Certified correlations of the spin-½ XXZ J₁–J₂ chain

Each site n ∈ ℤ has a spin Sₙ of length ½ (ħ = 1), and

H = Σₙ [SˣₙSˣₙ₊₁ + SʸₙSʸₙ₊₁ + 2 SᶻₙSᶻₙ₊₁ + 0.25 (SˣₙSˣₙ₊₂ + SʸₙSʸₙ₊₂) + 0.5 SᶻₙSᶻₙ₊₂].

Bound the mean of O = SᶻₙSᶻₙ₊₃, averaged over n, in every ground state, and then other correlations.

Bounds are rounded outwards (lower ones down, upper ones up). Widths come from the printed bounds.

The spectrum of O runs from −0.25 to 0.25. A matrix-product state of bond dimension χ = 48 has energy at most U = −0.5399 per site. A ground state of H is a trial state for H + tΣₙO, so if that operator's energy is at least L(t), then t⟨O⟩ ≥ L(t) − U.

For t = 2, that operator is the sum of the translates of

K = (1/3) (Sˣ₁Sˣ₂ + Sʸ₁Sʸ₂) + (1/3) (Sˣ₂Sˣ₃ + Sʸ₂Sʸ₃) + (1/3) (Sˣ₃Sˣ₄ + Sʸ₃Sʸ₄) + (2/3) Sᶻ₁Sᶻ₂ + (2/3) Sᶻ₂Sᶻ₃ + (2/3) Sᶻ₃Sᶻ₄ + 0.125 (Sˣ₁Sˣ₃ + Sʸ₁Sʸ₃) + 0.125 (Sˣ₂Sˣ₄ + Sʸ₂Sʸ₄) + 0.25 Sᶻ₁Sᶻ₃ + 0.25 Sᶻ₂Sᶻ₄ + 2 Sᶻ₁Sᶻ₄.

The sectors of K begin at −1 for total Sᶻ = 0, −0.392 for ±1 and 1.125 for ±2. So ⟨O⟩ ≥ (−1 + 0.5399)/2 ≥ −0.231.

For t = −0.25, take

K = 0.2 (Sˣ₁Sˣ₂ + Sʸ₁Sʸ₂) + 0.6 (Sˣ₂Sˣ₃ + Sʸ₂Sʸ₃) + 0.2 (Sˣ₃Sˣ₄ + Sʸ₃Sʸ₄) + 0.65 Sᶻ₁Sᶻ₂ + 0.7 Sᶻ₂Sᶻ₃ + 0.65 Sᶻ₃Sᶻ₄ + 0.125 (Sˣ₁Sˣ₃ + Sʸ₁Sʸ₃) + 0.125 (Sˣ₂Sˣ₄ + Sʸ₂Sʸ₄) + 0.25 Sᶻ₁Sᶻ₃ + 0.25 Sᶻ₂Sᶻ₄ − 0.25 Sᶻ₁Sᶻ₄.

The sectors of K begin at −0.556 for total Sᶻ = 0, −0.539 for ±1 and 0.5625 for ±2. So ⟨O⟩ ≤ (−0.556 + 0.5399)/(−0.25) ≤ 0.065.

Averaged over translations, any state's density matrix on S₁…S₇ has equal marginals on its first and last six spins. Minimizing the energy over all such matrices, at round values of t picked with hindsight from the optimization below, gives:

t | L(t) | ⟨O⟩
−1 | −0.550 | ≤ 0.011
−0.5 | −0.530 | ≤ −0.019
−0.2 | −0.5384 | ≤ −0.007
0.2 | −0.5724 | ≥ −0.163
0.5 | −0.615 | ≥ −0.151
1 | −0.706 | ≥ −0.167

With t optimized for each side, and shown rounded, the interval closes as follows. Each row rests on separate certificates, which are not printed. Widths are fractions of the operator's spectral range.

cluster | L(0) | best t (lower, upper) | ⟨O⟩ | width | time
S₁…S₄ | −0.588 | 2.73, −0.295 | −0.229 to 0.040 | 54% | 0.05 s
S₁…S₅ | −0.562 | 0.65, −0.43 | −0.172 to −0.018 | 31% | 0.07 s
S₁…S₆ | −0.562 | 0.65, −0.476 | −0.172 to −0.020 | 30% | 0.09 s
S₁…S₇ | −0.553 | 0.41, −0.39 | −0.148 to −0.021 | 25% | 0.2 s

Without any U, S₁…S₇ allows −0.25 to 0.25; with U = −0.37499 (χ = 1), −0.25 to 0.169; with U = −0.528 (χ = 2), −0.171 to 0.003.

The same method bounds other means. The last two columns, from the density matrix that gives L(0) and from the trial state, are uncertified.

operator | spectral range | proved on S₁…S₇ | width | at L(0) | trial state
SˣₙSˣₙ₊₁ + SʸₙSʸₙ₊₁ | 1 | −0.312 to −0.227 | 8.5% | −0.279 | −0.268
SᶻₙSᶻₙ₊₁ | 0.5 | −0.200 to −0.140 | 12% | −0.170 | −0.168
SˣₙSˣₙ₊₂ + SʸₙSʸₙ₊₂ | 1 | 0.032 to 0.140 | 11% | 0.085 | 0.075
SᶻₙSᶻₙ₊₂ | 0.5 | 0.035 to 0.151 | 23% | 0.093 | 0.090
SᶻₙSᶻₙ₊₃ | 0.5 | −0.148 to −0.021 | 25% | −0.085 | −0.075
SˣₙSˣₙ₊₃ + SʸₙSʸₙ₊₃ | 1 | −0.139 to −0.009 | 13% | −0.075 | −0.051
SᶻₙSᶻₙ₊₄ | 0.5 | −0.007 to 0.147 | 31% | 0.075 | 0.062
SˣₙSˣₙ₊₄ + SʸₙSʸₙ₊₄ | 1 | −0.015 to 0.129 | 14% | 0.053 | 0.030
SᶻₙSᶻₙ₊₅ | 0.5 | −0.148 to −0.003 | 29% | −0.085 | −0.057

These averages over n have consequences. The term 0.25 (SˣₙSˣₙ₊₂ + SʸₙSʸₙ₊₂) has a positive mean energy, at least 0.0080. The term 0.5 SᶻₙSᶻₙ₊₂ has a positive mean energy, at least 0.017. The signs of ⟨SᶻₙSᶻₙ₊₄⟩ and ⟨SˣₙSˣₙ₊₄ + SʸₙSʸₙ₊₄⟩ stay open.